A four-state model of the kinetic energy of 3-borylthiophene, bounded by hand

3-Borylthiophene, C₄H₅BS, is the planar ring S–CH–C(BH₂)–CH–CH, numbered 1 to 5 in that order, with B6 on C3. The ring atoms lie on a circle in the yz plane, with z pointing from its centre to S1 and numbers increasing from +z towards +y, and outside bonds are radial (120° angles within substituents). It has S1–C2 = 1.70, C2–C3 = 1.40, C3–C4 = 1.44, C4–C5 = 1.38, C5–S1 = 1.72, C3–B6 = 1.54, C–H = 1.09 and B–H = 1.19 Å. Take the Coulomb Hamiltonian Ĥ of 6 π electrons (44 more are frozen) in 6 orbitals: π₁² π₂² π₃² of Hartree–Fock (RHF) in cc-pVDZ, and the 3 virtual π combinations closest to the STO-3G space. A is the kinetic energy, ½Σp² over the 6 active electrons (in Eh).

Keep only the RHF determinant Φ and the normalized parts π₃² → π₅² of ĤΦ, π₂ → π₄ of AΦ and π₃² → π₄² of ĤΦ. In that order, rounding defines a finite model. With rows separated by semicolons, the energy above Φ's, in 0.01 Eh, is
H = [0, 6, 0, 5; 6, 74, 0, 7; 0, 0, 33, −1; 5, 7, −1, 74],
and A = 7.116 + 0.1B, with
B = [0, 0, 5, 0; 0, 18, 0, 0; 5, 0, 3, 0; 0, 0, 0, 12].
Enclose ⟨B⟩ in the lowest eigenvector ψ of H, whose eigenvalue is E₀. Bounds are rounded outwards.

The bounds on s² and 2sΔ, and the second proof's energy U, are rounded up before they are used. Widths and the percentage come from the printed numbers.

Without its first row and column, H has Gershgorin discs that start at 74 − 7 = 67, 33 − 1 = 32 and 74 − 7 − 1 = 66. By interlacing, its second eigenvalue is at least β = 32. The discs of B give −5 ≤ B ≤ 18. A trial vector with mean energy U and variance σ² is within an angle of ψ whose sine s obeys s² ≤ σ²/(σ² + (β − U)²). If B has mean b and variance Δ² in it, splitting ψ along and across it gives b − 2sΔ − s²(b + 5) ≤ ⟨B⟩ ≤ b + 2sΔ + s²(18 − b).

Φ itself has U = b = 0, σ² = 6² + 5² = 61 and Δ² = 5² = 25. So s² ≤ 61/(61 + 32²) ≈ 0.0563, 2sΔ ≤ 2.38, and ⟨B⟩ lies in [−2.7, 3.4].

First-order perturbation theory gives (1, −6/74, 0/33, −5/74), and 20 times that rounds to v = (20, −2, 0, −1). Then v·v = 405, Hv = (−17, −35, 1, 12) and Bv = (0, −36, 100, −12), so U = −282/405 ≈ −0.69630, σ² = 1659/405 − U² ≈ 3.6115, b = 84/405 ≈ 0.207 and Δ² = 11440/405 − b² ≈ 28.20. So s² ≤ 3.6115/(3.6115 + 32.696²) ≈ 0.00337, 2sΔ ≤ 0.617, and ⟨B⟩ lies in [−0.5, 0.9].

Correcting each entry but the first by its residual over H_ii − U gives (20, −2 + 36.4/74.7, −1/33.7, −1 − 11.3/74.7), and 5 times that rounds to v = (100, −8, 0, −6). Then v·v = 10100, Hv = (−78, −34, 6, 0) and Bv = (0, −144, 500, −72), so U = −7528/10100 ≈ −0.745347, σ² = 7276/10100 − U² ≈ 0.16485, b = 1584/10100 ≈ 0.157 and Δ² = 275920/10100 − b² ≈ 27.29. So s² ≤ 0.16485/(0.16485 + 32.745²) ≈ 0.000154, 2sΔ ≤ 0.130, and ⟨B⟩ lies in [0.02, 0.29].

A second proof needs no gap. If H + λB − L is positive, its mean in ψ gives λ⟨B⟩ ≥ L − E₀ ≥ L − U, with U = −0.7453 from the last v. Each L is just under the lowest eigenvalue of H + λB, found numerically, at the best of 12 round λ of each sign. For λ = 0.05 and L = −0.7433 that matrix is [0.7433, 6, 0.25, 5; 6, 75.6433, 0, 7; 0.25, 0, 33.8933, −1; 5, 7, −1, 75.3433]. Eliminating from the last row up, exactly but shown rounded, leaves [0.41149, 5.53546, 0.31636; 5.53546, 74.99294, 0.09291; 0.31636, 0.09291, 33.88003], then [0.40853, 5.53459; 5.53459, 74.99269], and finally 0.40853 − 5.53459²/74.99269 ≈ 7×10⁻⁵. All pivots are positive, so ⟨B⟩ ≥ (−0.7433 + 0.7453)/0.05 = 0.04.

For λ = −0.05 and L = −0.7558 that matrix is [0.7558, 6, −0.25, 5; 6, 73.8558, 0, 7; −0.25, 0, 33.6058, −1; 5, 7, −1, 74.1558]. Eliminating from the last row up, exactly but shown rounded, leaves [0.41867, 5.52802, −0.18257; 5.52802, 73.19503, 0.0944; −0.18257, 0.0944, 33.59231], then [0.41768, 5.52853; 5.52853, 73.19476], and finally 0.41768 − 5.52853²/73.19476 ≈ 0.0001. All pivots are positive, so ⟨B⟩ ≤ (−0.7558 + 0.7453)/(−0.05) = 0.21.

The second proof's interval is 1.6 times narrower than the first proof's best. Together they put ⟨B⟩ in [0.04, 0.21], and this model's ⟨A⟩ in [7.12, 7.137] Eh. Diagonalization (uncertified) gives E₀ = −0.7476, a second eigenvalue of 33.0 against β = 32, and ⟨B⟩ = 0.125, of whose size the width is 136%. With all ¹A′ states of these orbitals, ⟨A⟩ would be 7.26; the bounds cover neither the truncation nor the rounding.